Quenched free energy of a disordered hard-core gas on a chain

No two neighbouring sites of an infinite chain may both be occupied. A step adds a site, with weight u if occupied or v if empty. Steps are independently of type A with (u, v) = (2, 4) or B with (u, v) = (6, 6), equally likely. Bound γ = lim ⟨ln Z⟩/N = −βf per step.

Bounds are rounded outwards (lower ones down, upper ones up), and the gaps between them come from the printed numbers.

The state is the last site, empty or occupied. From the old state (row) to the new (column), the transfer matrices are A = [4 2; 4 0] and B = [6 6; 6 0].

By Jensen, averaging Z itself bounds γ from above: (1/2)A + (1/2)B = [5 4; 5 0] has the characteristic polynomial λ² − 5λ − 20 and top eigenvalue (5 + √105)/2 ≈ 7.6235, so γ ≤ 2.0313. Multiplying each type's matrix by some c > 0 only adds ⟨ln c⟩ to γ, but can improve this annealed bound (Morita). Annealing shifts the types' frequencies to 0.362 and 0.638, and c = (7, 4) counters that. It gives [26 19; 26 0], with eigenvalue 13 + √663 ≈ 38.7488, and subtracting (1/2) ln 7 + (1/2) ln 4 leaves γ ≤ 1.9910. Such weights on runs of 2, 3 and 4 steps give 1.9909455, 1.9909428 and 1.9909426. From below, ln Z is convex in the entries' logarithms, so each entry may be replaced by its geometric mean: [4.8990 3.4641; 4.8990 0] has eigenvalue 7.2423, and γ ≥ 1.9799.

End the product of matrices with the column e = (3, 2), which doesn't change γ. A step M after the k steps W multiplies Z by a weighted mean of the ratios of WMe's components to We's, whatever came earlier. So the mean logarithms of the least and greatest ratio bound γ.
k = 0: Ae = (16, 12): 16/3 to 6; Be = (30, 18): 9 to 10. So (1/2) ln(16/3) + (1/2) ln 9 ≤ γ ≤ (1/2) ln 6 + (1/2) ln 10, or 1.935 ≤ γ ≤ 2.048.
k = 1: AAe = (88, 64): 16/3 to 11/2; ABe = (156, 120): 39/4 to 10; BAe = (168, 96): 16/3 to 28/5; BBe = (288, 180): 48/5 to 10. So (1/2) ln(16/3) + (1/4) ln(39/4) + (1/4) ln(48/5) ≤ γ ≤ (1/4) ln(11/2) + (1/2) ln 10 + (1/4) ln(28/5), or 1.971 ≤ γ ≤ 2.009.
k = 2: AAAe = (480, 352): 60/11 to 11/2; AABe = (864, 624): 39/4 to 108/11; ABAe = (864, 672): 72/13 to 28/5; ABBe = (1512, 1152): 48/5 to 126/13; BAAe = (912, 528): 38/7 to 11/2; BABe = (1656, 936): 39/4 to 69/7; BBAe = (1584, 1008): 11/2 to 28/5; BBBe = (2808, 1728): 48/5 to 39/4. So 1.985 ≤ γ ≤ 1.998.
k = 3: AAAAe = (2624, 1920): 60/11 to 82/15; AAABe = (4704, 3456): 49/5 to 108/11; AABAe = (4800, 3456): 72/13 to 50/9; AABBe = (8352, 6048): 29/3 to 126/13; ABAAe = (4704, 3648): 38/7 to 49/9; ABABe = (8496, 6624): 59/6 to 69/7; ABBAe = (8352, 6336): 11/2 to 116/21; ABBBe = (14688, 11232): 68/7 to 39/4; BAAAe = (4992, 2880): 60/11 to 104/19; BAABe = (8928, 5184): 186/19 to 108/11; BABAe = (9216, 5184): 72/13 to 128/23; BABBe = (15984, 9072): 222/23 to 126/13; BBAAe = (8640, 5472): 38/7 to 60/11; BBABe = (15552, 9936): 108/11 to 69/7; BBBAe = (15552, 9504): 11/2 to 72/13; BBBBe = (27216, 16848): 126/13 to 39/4. So 1.9889 ≤ γ ≤ 1.9928.

Gaps are relative to the plain annealed bound's excess over the last row's midpoint, 0.0404.
k | sequences | γ ≥ | γ ≤ | gap | time
3 | 16 | 1.9889 | 1.9928 | 9.7% | <0.01 s
4 | 32 | 1.9903 | 1.9916 | 3.2% | <0.01 s
5 | 64 | 1.99073 | 1.99113 | 0.99% | <0.01 s
6 | 128 | 1.99088 | 1.99101 | 0.32% | <0.01 s
7 | 256 | 1.990921 | 1.990962 | 0.10% | <0.01 s
8 | 512 | 1.990936 | 1.990950 | 0.035% | <0.01 s
10 | 2,048 | 1.9909418 | 1.9909432 | 0.0035% | 0.01 s
12 | 8,192 | 1.99094240 | 1.99094254 | 0.00035% | 0.04 s

The periodic chain AB = [36 24; 24 24] grows at 2.0013 per step, above γ. Long pure stretches, with eigenvalues 2 + 2√3 and 3 + 3√5, give 1.9856, below γ.